Effective mass along ∇x from the ground state's density, in a body-centred tetragonal lattice with space group I4/mmm

In the infinite continuum, H = −∇² + (∇²√ρ)/√ρ has ground state √ρ, where

ρ = 1 + 0.4 C₁ + 0.4 C₂
C₁ = cos 2z
C₂ = cos x cos z + cos y cos z

The coordinates are the phases of the reciprocal basis vectors, in which ∇² = ∂x² + ∂y² + 0.25∂z². For small k along ∇x the lowest band is φ|k|². Bound φ = m/m*, which is also a mean-field condensate's superfluid fraction at this density.

Bounds are rounded outwards (lower ones down, upper ones up). Percentages come from the printed numbers.

For periodic u, the state √ρ exp(iκ(x + u)) has energy κ²J, where J = ⟨ρ|∇(x + u)|²⟩ is a mean over the cell. The best u is exact to order κ², so φ = min J. Subdivision and a term-by-term estimate prove 0.39 ≤ ρ ≤ 2.2, so φ ≥ 0.39. By Cauchy–Schwarz, any conserved current also gives a lower bound. A uniform one gives φ ≥ 1/⟨1/ρ⟩ ≥ 0.85, and straight streamlines (Leggett) the mean of each line's harmonic mean, φ ≥ 0.96. At fixed x, ρ averages to 1, so no u(x) improves on φ ≤ 1.

Any u has a residual r = ∇·ρ∇(x + u), and correcting it would lower J by exactly ⟨r (−∇·ρ∇)⁻¹ r⟩. Replacing ρ there by its extremes puts the minimum between J − R/0.39 and J − R/2.2, where R = ⟨r (−∇²)⁻¹ r⟩. These six waves are needed, with −∇²f = tf:

wave | t | mean square
f₁ = sin x cos z | 1.25 | 1/4
f₂ = sin x cos y | 2 | 1/4
f₃ = sin x cos y cos 2z | 3 | 1/8
f₄ = sin x cos 3z | 3.25 | 1/4
f₅ = sin 2x | 4 | 1/2
f₆ = sin 2x cos 2z | 5 | 1/4

∇x·∇C₁ = 0 and ∇x·∇C₂ = −f₁. So u = 0 has r = −0.4 f₁ and R = 0.4²×(1/4)/1.25 ≈ 0.03200, giving 0.917 ≤ φ ≤ 0.986, which gains nothing from below. Next vary u in f₁.

−∇·(C₁∇f₁) = (3/8) f₁ + (7/8) f₄
−∇·(C₂∇f₁) = (1/2) f₂ + (3/4) f₃ + (1/2) f₅ + (5/8) f₆

With coefficient c₁, J = 1 + 0.2 c₁ + 0.35 c₁². Near its minimum, u = −0.29 f₁ has J ≈ 0.97144 and
r = 0.006 f₁ + 0.058 f₂ + 0.087 f₃ + 0.1015 f₄ + 0.058 f₅ + 0.0725 f₆.
Then R ≈ 0.00222 (its largest parts being 36% from f₄, 19% from f₅ and 19% from f₂), so 0.9657 ≤ φ ≤ 0.9705. The best u has the symmetry of ∇x·∇ρ, and all such waves up to a cutoff give:

symmetrized waves in u | J ≤ | φ ≥ | φ ≤ | width/(1 − φ) | time
1 with t ≤ 1.25 | 0.9715 | 0.9659 | 0.9705 | 15% | 5 ms
3 with t ≤ 3 | 0.9709 | 0.9671 | 0.9702 | 10% | 0.7 ms
8 with t ≤ 5.25 | 0.96948 | 0.96920 | 0.96944 | 0.78% | 1 ms
18 with t ≤ 10 | 0.969383 | 0.969358 | 0.969379 | 0.069% | 5 ms
41 with t ≤ 17.25 | 0.96937320 | 0.96937228 | 0.96937304 | 0.0025% | 2 ms

So 1.03159460 ≤ m*/m ≤ 1.03159542. Second order in ρ − 1 gives 1 − 0.03200, which is provably too low, by about 4.5% of 1 − φ. Along ∇z, φ lies in [0.9006, 0.9007], so that direction is heavier.

Changing the modulation gives:

ρ | second order | certified φ
1 + 0.2 C₁ + 0.2 C₂ | 0.9920 | [0.9923, 0.9924]
1 − 0.2 C₁ − 0.2 C₂ | 0.9920 | [0.9912, 0.9913]
1 + 0.4 C₂ | 0.9680 | [0.9658, 0.9659]
1 + 0.4 C₁ | 1 | 1